Sturmian bounds for H₁₀⁹⁺ as a twisted pentagonal prism

Nuclei 1–5 (charge 1) are at height z = 2.4, 3.4 from the z axis, at azimuths 9°, 81°, …, 297°; nuclei 6–10 (charge 1) are at height z = −2.4, 3.4 from the z axis, at azimuths −9°, 63°, …, 279°. They are held fixed. An electron in ℝ³, at distances r₁, …, r₁₀ from them, has H = −½Δ − 1/r₁ − … − 1/r₁₀ in atomic units. We enclose its ground energy E.

Bounds are rounded outwards (lower ones down, upper ones up). Gaps come from the printed bounds.

The point group D₅ makes all 10 sites equivalent. The table gives the distances Rᵢⱼ, the potential of the other charges Zⱼ, and ⟨H⟩ (rounded up) in each nucleus's own 1s orbital. Distances, overlaps and matrices are shown rounded, but used unrounded.
site | to 1–10 | Σ Zⱼ/Rᵢⱼ | 1s energy
1 | 3.997 (×2), 4.92, 5.71, 6.47 (×2), 6.79, 7.73, 8.26 | 1.59 | −2.08
Site 1 gives E ≤ −2.08, and merging all 10 units of charge gives E ≥ −50.

In the inner product of −½Δ + k²/2, k/rᵢ = Σₙ Pᵢₙ/n, where Pᵢₙ projects on the n² Sturmians of shell n about site i (hydrogen orbitals, all with exponent k). So H ≥ −k²/2 exactly when K = Σ ZᵢPᵢₙ/n is at most k (Birman–Schwinger). Past shell N, replacing 1/n by 1/(N+1) raises K and gives a lower bound on E, while replacing it by 0 gives an upper bound. As Σₙ Pᵢₙ = 1, either leaves a finite matrix.

For N = 1, K ≤ 5 + ½Σ ZᵢPᵢ₁, and that sum's nonzero eigenvalues are those of Mᵢⱼ = S(Rᵢⱼ)Zⱼ, with the overlap S(R) = (1+kR)e^(−kR). For a positive v, the top one lies between the least and greatest (Mv)ᵢ/vᵢ (Collatz–Wielandt). At k = 5.6, S(3.997) = 4.4×10⁻⁹ and the rest are under 0.0005. Each row sums to 1 + 2×4.4×10⁻⁹ + …, which unrounded is at most 1.001. So K ≤ 5 + 1.001/2 ≤ 5.6, and E ≥ −15.68.
For the upper bound, K ≥ Σ ZᵢPᵢ₁. At k = 1.15, S(3.997) = 0.056, S(4.92) = 0.023, S(5.71) = 0.011, S(6.47) = 0.0050, S(6.79) = 0.0036, S(7.73) = 0.0014 and S(8.26) = 0.00079. Each row sums to 1 + 2×0.056 + 0.023 + 0.011 + 2×0.0050 + 0.0036 + 0.0014 + 0.00079, which unrounded is at least 1.162. So K reaches 1.162 ≥ 1.15, and E ≤ −0.66125.

More shells, with k tuned, give these bounds in interval arithmetic. Only functions invariant under D₅ are needed, as the ground state is positive.
N | functions | tail 10/(N+1) | lower | upper | gap/(−E) | time
1 | 1 | 5 | −15.2 | −0.6 | 636% | 10 ms
2 | 5 | 10/3 | −8.01 | −0.84 | 312% | 9 ms
3 | 14 | 5/2 | −5.29 | −1.13 | 181% | 10 ms
4 | 30 | 2 | −3.93 | −1.45 | 108% | 10 ms
6 | 91 | 10/7 | −2.70 | −2.00 | 30% | 30 ms
8 | 204 | 10/9 | −2.37 | −2.22 | 6.5% | 90 ms
12 | 650 | 10/13 | −2.310 | −2.285 | 1.1% | 1.1 s
16 | 1496 | 10/17 | −2.3035 | −2.2946 | 0.39% | 6.8 s
17 | 1785 | 5/9 | −2.3029 | −2.2955 | 0.32% | 8.7 s
From N = 8 to 17 the gap falls like N^−4.0. The upper bound passes site 1's −2.08 by N = 8. An uncertified Ritz calculation in 466 Gaussians gives −2.2998.

A cut only misprices the weight beyond it. Here, uncertified, are the N = 17 trial state's weights ⟨Pᵢₙ⟩ in percent, the Gaussians' ⟨1/rᵢ⟩ = −∂E/∂Zᵢ, and the same derivative of the N = 2 lower bound.
site | n=1 | 2 | 3 | 4 | 5 | 6 | 7 | 8 | n>8 | ⟨1/rᵢ⟩ | at N=2
1 | 2.8 | 4.1 | 6.8 | 11.9 | 17.5 | 19.1 | 15.5 | 10.1 | 12.2 | 0.252 | 1.60
So ⟨−½Δ⟩ ≈ −2.300 + 10×0.252 ≈ 0.22.

Multiplying every length by t, at N = 12, with the nuclear repulsion U ≥ 7.929/t:
t | E | gap/(−E) | E + U at least
0.25 | [−7.8708, −7.8668] | 0.051% | 23.8
0.5 | [−4.3133, −4.3068] | 0.15% | 11.5
0.75 | [−2.993, −2.981] | 0.40% | 7.57
1 | [−2.310, −2.285] | 1.1% | 5.61
1.25 | [−1.911, −1.856] | 3.0% | 4.43
1.5 | [−1.69, −1.56] | 8.3% | 3.59
2 | [−1.51, −1.17] | 29% | 2.45